Certifying the spin gap of a six-dot piece of the square lattice in the extended Hubbard model

The dots, with one orbital each, lie on a square grid:

     1
 2   3   4   5
         6

The five nearest-neighbour bonds are 2–3–4–5, 1–3 and 4–6. The Hamiltonian is H = −t Σ hᵢⱼ + U Σ nᵢ↑nᵢ↓ + Σ Vᵢⱼnᵢnⱼ, where hᵢⱼ = Σσ (c†ᵢσ cⱼσ + h.c.) hops along a bond. Here t = 1 and U = 6, so energies are in units of t. The last sum has each pair of dots once. At r spacings apart, Vᵢⱼ is 2/r rounded to 0.01.

For six electrons in this finite lattice model, E(S) is the lowest energy with total spin S. Which spin lies lowest, and by how much?

Bounds are rounded outwards (lower ones down, upper ones up, after a tiny safety margin that can shift even round values). Gaps and percentages come from the rounded numbers.

The one-electron levels are ±2, ±1 and 0 (twice), so six free electrons leave an open shell, with two in the two orbitals at 0. That level is spanned by |1⟩ − |2⟩ and |5⟩ − |6⟩, which share no dot. Dots 1, 2 and 4 form one sublattice, against three in the other, so Ovchinnikov's rule suggests S = 0.

S | multiplets | free electrons | E(S) ≤ (numerical eigenvector)
0 | 175 | −6.00 | 17.8764
1 | 189 | −6.00 | 17.9210
2 | 35 | −4.00 | 18.9612
3 | 1 | 0.00 | 20.9801

The trial states suggest Δ = E(1) − E(0) ≈ 0.0446, but a positive lower bound on Δ needs a lower bound on E(1) above 17.8764. We minimize ⟨H⟩ over moments for which ⟨A†B⟩ is a positive semidefinite matrix, and verify the dual solution in interval arithmetic. The sector enters as ⟨A†Z⟩ = 0 for Z = Σnᵢ − 6 and the total Sᶻ − S and S⁺, which annihilate a multiplet's top state. Moments are averaged over the symmetry (1↔6, 2↔5, 3↔4). Rung 0 draws A and B from 1, cᵢσ, nᵢ, nᵢ↑nᵢ↓, cᵢ↑cᵢ↓ and the spins Sᵢ, and each later rung adds a family, all together with adjoints, spin-rotated images and i ↔ j.

rung | added | moments | seconds | E(0) ≥ | E(1) ≥ | Δ ≥ | Δ ≤
0 | – | 66 and 117 | 0.08 | 14.9799 | 14.9799 | −2.8965 | 2.9411
1 | nᵢ↓cᵢ↑ on the 6 dots | 90 and 165 | 0.1 | 17.1595 | 17.4861 | −0.3903 | 0.7615
2 | c†c and cc on all 15 pairs (the D, Q and G conditions) | 264 and 615 | 1.2 | 17.7863 | 17.8816 | 0.0052 | 0.1347
3 | Sᶻᵢcⱼ↑ + S⁻ᵢcⱼ↓ on the 5 bonds | 303 and 693 | 1.4 | 17.8373 | 17.8899 | 0.0135 | 0.0837
4 | nᵢcⱼ↑ on the 5 bonds | 364 and 821 | 1.4 | 17.8491 | 17.8974 | 0.0210 | 0.0719
5 | c†ⱼ↓cᵢ↑cᵢ↓ on the 5 bonds | 441 and 975 | 1.3 | 17.8592 | 17.9025 | 0.0261 | 0.0618
6 | Sᶻᵢcₖ↑ + S⁻ᵢcₖ↓ on the 6 pairs i, k two bonds apart | 561 and 1253 | 3.0 | 17.8643 | 17.9100 | 0.0336 | 0.0567

Rung 2 is the first to prove Δ > 0, and the last bracket is 52% as wide as the expected gap. For the other spins, rung 1 without the condition on S⁺ gives E(S) ≥ 18.5517 for all S ≥ 2. So the ground state is a singlet, as the sublattice count suggested, and these bounds put every other spin at least 0.0336 higher. Here the sectors are small enough for verified Cholesky factorizations of H − E. With the numerical eigenvectors they give 17.8763 ≤ E(0) ≤ 17.8764 and 17.9209 ≤ E(1) ≤ 17.9210, so 0.0445 ≤ Δ ≤ 0.0447. The differences of each rung's two lower bounds, 0.3266, 0.0953, 0.0526, 0.0483, 0.0433 and 0.0457 from rung 1 on, are only estimates. At rung 6, a rotation-invariant mixture with only ⟨S²⟩ ≥ 2 has 561 moments and gives E(1) ≥ 17.8902, a loss of 0.0198. Keeping Sᶻ = 1 but dropping the condition on S⁺ gives 17.9098, a loss of 0.0002.

Some uncertified moments at rung 6, beside the symmetry-averaged trial states', are:

moment | S = 0, optimum | S = 0, trial | S = 1, optimum | S = 1, trial
⟨Sᶻ₁⟩ | 0.000 | 0.000 | 0.325 | 0.326
⟨Sᶻ₂⟩ | 0.000 | 0.000 | 0.255 | 0.256
⟨Sᶻ₃⟩ | 0.000 | 0.000 | −0.080 | −0.082
⟨h₁₃⟩ | 0.964 | 0.964 | 0.956 | 0.958
⟨h₂₃⟩ | 1.113 | 1.115 | 1.131 | 1.138
⟨h₃₄⟩ | 0.566 | 0.558 | 0.498 | 0.481
electrons per orbital at −2.000 | 1.814 | 1.814 | 1.784 | 1.780
electrons per orbital at −1.000 | 1.710 | 1.707 | 1.732 | 1.738
electrons per orbital at 0.000 | 1.005 | 1.004 | 1.006 | 1.006
electrons per orbital at 1.000 | 0.316 | 0.322 | 0.318 | 0.316

For other values of U the first rungs give these lower bounds on Δ.

U | E(0) ≤ | E(1) ≤ | difference | rung 1 | rung 2 | rung 3 | rung 4 | rung 5 | rung 6
1 | 12.275 | 12.304 | 0.029 | −0.285 | 0.028 | 0.028 | 0.028 | 0.028 | 0.028
2 | 13.847 | 13.849 | 0.002 | −0.314 | 0.000 | 0.000 | 0.000 | 0.000 | 0.000
4 | 16.317 | 16.336 | 0.019 | −0.343 | 0.010 | 0.010 | 0.011 | 0.012 | 0.014
8 | 18.771 | 18.819 | 0.048 | −0.383 | −0.025 | 0.008 | 0.019 | 0.025 | 0.035
16 | 20.007 | 20.034 | 0.027 | −0.220 | −0.048 | 0.012 | 0.015 | 0.017 | 0.023